The ground-state spin of Cr₄Gd₂ as an offset stack of two triangles

Sites 1, 6 are Gd³⁺ (s = 7/2); sites 2, 3, 4, 5 are Cr³⁺ (s = 3/2). H = Σ J Sᵢ·Sⱼ over 9 bonds (model values, cm⁻¹):
J = 20 on 3–4
J = 12 on 2–3, 4–5
J = 8 on 2–4, 3–5
J = 2 on 1–2, 1–3, 4–6, 5–6
Without diagonalizing, which total spin from 0 to 13 has the least energy E(S)? M is the total Sᶻ.

Bounds are rounded outwards (lower ones down, upper ones up). Differences and the percentage come from the printed bounds.

Lieb–Mattis fails on the loop 1–2–3–1, with its 3 antiferromagnetic bonds. A best collinear state turns 2, 3, 6 down and frustrates 2–3, 4–5, for an energy −177 + 2×54 = −69 and |M| = 0.

S(A) sums the spins on the sites A, and a ⊗ b → c gives the sizes of two spins and of their sum. In a coupled state Sᵢ acts as gᵢS(A) (projection theorem), with g = 1 at first. Joining A to B adds the energy K times the product S(A)·S(B), where K = Σ J gᵢgⱼ over the bonds between them:
  Align S(1,6) to 7: g = 1/2.
  Align S(2,5) to 3: g = 1/2.
  S₃ with S₄, 3/2 ⊗ 3/2 → 1: product (2 − 3.75 − 3.75)/2 = −2.75, K = 20, energy −55; g scales by 1/2 and 1/2.
  S(2,5) with S(3,4), 3 ⊗ 1 → 2: product (6 − 12 − 2)/2 = −4, K = 2×12×(1/2)×(1/2) + 2×8×(1/2)×(1/2) = 10, energy −40; g scales by (12 − 4)/6 = 4/3 and −1/3.
  S(1,6) with S(2,3,4,5), 7 ⊗ 2 → 5: product (30 − 56 − 6)/2 = −16, K = 2×2×(1/2)×(2/3) + 2×2×(−1/6)×(1/2) = 1, energy −16.
So min E ≤ −55 − 40 − 16 = −111, with S = 5. A matrix-product state certifies E(3) ≤ −117.39. Any sector with a lower bound above that is out.

Split H − 9M into solvable pieces, whose minima add up to a lower bound. M′ is a piece's own M:
  2 S₃·S(2,4) is least at 3/2 ⊗ 3 → 3/2: 2×(−6) = −12; likewise S₄·S(3,5)
  S(1,2,3)² − 9M′ is least at spin 7/2: 15.75 − 9×(7/2) = −15.75; likewise S(4,5,6)²
  4 S(2,3,4)² is least at spin 1/2: 4×0.75 = 3; likewise S(3,4,5)²
Bonds in several pieces get their full J: 8 + 2×2 = 12 on 2–3; 2×8 + 2×2 = 20 on 3–4 (and bonds equivalent by symmetry). The pieces' fields total 9 on every site. Subtract the squares' s(s+1) terms, 136.5. The sum is −2×12 − 2×15.75 + 2×3 − 136.5 = −186, so at M = S, E(S) ≥ −186 + 9S. That reaches −117.39 at S ≈ 7.62, and excludes S ≥ 8.

A moment bound minimizes ⟨H⟩ requiring only ⟨O†O⟩ ≥ 0 for spin polynomials O of a given degree (at degree 3, scalars and vectors on connected sites), and that S² acts as S(S+1) in the moments used. Optimality adds two facts about a sector's lowest state: ⟨[H, Sᵢ·Sⱼ×Sₖ]⟩ = 0, and ⟨[O, [H, O]]⟩ ≥ 0 for O = Σ c Sᵢ·Sⱼ. Certified bounds on E(S) (costs are for S = 3), with a dash where one wasn't run:
S | multiplets | degree 1 (9 moments, <0.1 s) ≥ | degree 2 (75, <0.1 s) ≥ | + optimality (75, 0.1 s) ≥ | + degree 3 (309, 0.3 s) ≥ | trial ≤
0 | 44 | −143.39 | −118.60 | −118.38 | −116.58 | –
1 | 124 | −144.55 | −119.50 | −119.14 | −117.23 | –
2 | 185 | −144.67 | −120.02 | −119.61 | −117.71 | −117.16
3 | 221 | −144.00 | −120.18 | −119.75 | −117.93 | −117.39
4 | 231 | −142.25 | −119.88 | −119.46 | −117.83 | −117.29
5 | 219 | −138.38 | −118.79 | −118.46 | −117.25 | −111.00
6 | 190 | −132.38 | −113.94 | – | – | –
7 | 150 | −125.38 | −106.74 | – | – | –
At S = 0 the degree 3 minimization didn't converge, so that bound holds but may be needlessly low.
The spins not listed are already excluded.

Degree 1 removes none; degree 2 removes S = 6 and 7; optimality removes none; degree 3 removes S = 0, 1 and 5. E(3) is enclosed to 0.54 cm⁻¹ (0.46% of 117.39). The bounds don't decide among S = 2, 3 and 4. The trial energy for S = 4 is 0.1 cm⁻¹ above that for 3, and E(4) is enclosed to 0.54. The collinear 0 is ruled out.

Uncertified mean ⟨Sᶻᵢ⟩ at M = S = 3 in the last relaxation (trial state in brackets): 2.15 (2.18) on {1,6}, −0.94 (−0.96) on {2,5}, 0.29 (0.28) on {3,4}.